A lower bound from overlapping impurity models for an acyclic C₁₄H₁₆ non-Kekulé diradical in the Hubbard model

The molecule is C₁₄H₁₆, with the SMILES [CH2]C(=C)C(=C)C(C([CH2])=C)=C(C=C)C=C. Its 14 carbons, numbered in that order, have one π orbital each, and the 13 bonds are 1–2–3, 4–5, 6–7–8, 10–11–12, 13–14, 2–4, 4–6, 6–10, 7–9 and 10–13. The Hamiltonian is H = −t Σ hᵢⱼ + U Σ nᵢ↑nᵢ↓, where hᵢⱼ = Σσ (c†ᵢσ cⱼσ + h.c.) hops along a bond. Here t = 1 and U = 1.5, so energies are in units of t.

We bound E₀, the lowest energy of this finite lattice model with 14 π electrons, by writing H as small impurity models plus free electrons.

Bounds are rounded outwards (lower ones down, upper ones up). Gaps and their percentages come from the printed numbers.

The Hückel levels are ±2.317, ±1.800, ±1.561, ±1, ±0.916, ±0.335 and 0 (twice), so 14 free electrons leave an open shell, with two in the two orbitals at 0. The best determinant found, which breaks spin symmetry with |n↑ − n↓| up to 0.65, gives −11.106 and a matrix-product state of bond dimension 320 gives E₀ ≤ −11.653. The difference, 0.547, serves as the correlation energy.

Let P be the spin-summed density matrix of free electrons at a temperature τ. For τ = 0.3, the best of seven tried for single atoms, the chemical potential is 0.00 and the occupations, each rounded from its full value, are over 1.99 (×2), 1.99, 1.93, 1.91, 1.51, 1.00 (×2), 0.49, 0.09, 0.07, 0.01 and under 0.01 (×2). In P, atom i is tied to just one other orbital, its bath fᵢ ∝ Σ Pᵢⱼcⱼ over j ≠ i. Since 1.5n↑n↓ = 0.75(n − 1)² + 0.75(n − 1), we take from H, for each atom, the two-orbital piece 0.75(nᵢ − 1)² − vΣσ(c†ᵢσfᵢσ + h.c.), with fᵢ normalized. What remains has no interaction, and the lowest energies of all the parts add up to a lower bound, although the fᵢ overlap. A piece's lowest energy is 0.375 − √(0.140625 + 4v²). Below, fᵢ is row i of 100P, rounded and without its smallest entries, for the first of the equivalent atoms; v is tuned; and the slack is the piece's mean in the symmetry-averaged trial state less its bound.

atoms | fᵢ ∝ | v | energy ≥ | slack
1, 3 | 64c₂ − 17c₅ − 9c₆ + 3c₈ + 3c₉ | 0.17 | −0.1312 | 0.091
2 | 64c₁ + 64c₃ + 38c₄ − 5c₁₀ − 3c₇ | 0.96 | −1.5813 | 0.046
4 | 71c₅ + 48c₆ + 38c₂ − 9c₈ − 9c₉ − 7c₁₁ − 7c₁₃ | 0.62 | −0.9205 | 0.038
5 | 71c₄ − 17c₁ − 17c₃ − 14c₁₀ − 9c₇ + 7c₁₂ + 7c₁₄ | 0.19 | −0.1589 | 0.066
6 | 52c₁₀ + 48c₄ + 42c₇ − 16c₁₂ − 16c₁₄ − 9c₁ − 9c₃ | 0.28 | −0.2990 | 0.080
7 | 62c₈ + 62c₉ + 42c₆ − 9c₅ − 6c₁₁ − 6c₁₃ − 3c₂ | 0.99 | −1.6402 | 0.048
8, 9 | 62c₇ − 11c₁₀ − 9c₄ + 5c₁₂ + 5c₁₄ + 3c₁ + 3c₃ | 0.16 | −0.1180 | 0.093
10 | 52c₆ + 49c₁₁ + 49c₁₃ − 14c₅ − 11c₈ − 11c₉ − 5c₂ | 0.33 | −0.3841 | 0.074
11, 13 | 79c₁₂ + 49c₁₀ − 14c₁₄ − 7c₄ − 6c₇ | 0.65 | −0.9781 | 0.027
12, 14 | 79c₁₁ − 16c₆ − 14c₁₃ + 7c₅ + 5c₈ + 5c₉ | 0.26 | −0.2662 | 0.044

The 14 pieces add up to at least −7.971. H's one-body matrix less theirs has eigenvalues e = ±1.26880, ±0.58369, ±0.33231, ±0.09447, ±0.06666, ±0.00001 and 0 (twice), and the remainder is Σ e(n − 1) over those orbitals. With 14 electrons Σ e(n − 1) is at least −4.692, so E₀ ≥ −4.692 − 7.971 = −12.663. The 14 pieces' slacks add up to 0.862, which is 85% of the 1.01 between this and the upper bound.

With P unrounded, τ sets how far the baths reach. A piece can also be a bond with its baths (orthogonalized to it and each other), any one-body terms and tuned shares of U. Each bound is found and verified in about 0.3 s for atoms and 1.4 s for bonds, and gaps are shares of the correlation energy.

τ | neighbours' share of Σ Pᵢⱼ², i ≠ j | E₀ ≥ from 14 atoms | gap | E₀ ≥ from 13 bonds | gap
0.1 | 89% | −12.894 | 227% | −11.872 | 40%
0.2 | 92% | −12.725 | 196% | −11.906 | 46%
0.3 | 94% | −12.650 | 182% | −11.916 | 48%
0.5 | 97% | −12.731 | 197% | −11.913 | 48%
0.7 | 99% | −12.871 | 223% | −11.939 | 52%
1 | 99% | −13.018 | 250% | −11.975 | 59%
2 | 99.9% | −13.190 | 281% | −12.069 | 76%

At τ = 0.1, the 17 connected triples with their baths (up to six orbitals, 48 s) give E₀ ≥ −11.752, a gap of 18%. Without baths, the bounds and gaps are −15.861 (769%) for atoms, −14.252 (475%) for bonds, −12.998 (246%) for triples and −12.187 (98%) for connected sets of four. At best, −11.752 ≤ E₀ ≤ −11.653. At other U, the best of those temperatures give:

U | best determinant | E₀ ≤ | τ | E₀ ≥ from atoms | gap | τ | E₀ ≥ from bonds | gap
0.5 | −14.243 | −14.310 | 0.1 | −14.616 | 457% | 0.1 | −14.357 | 70%
1 | −12.647 | −12.909 | 0.2 | −13.579 | 256% | 0.1 | −13.029 | 46%
2 | −9.713 | −10.537 | 0.5 | −11.841 | 158% | 0.1 | −10.870 | 40%
4 | −5.988 | −7.269 | 1 | −9.164 | 148% | 1 | −7.773 | 39%
8 | −3.184 | −4.179 | 2 | −5.862 | 169% | 2 | −4.615 | 44%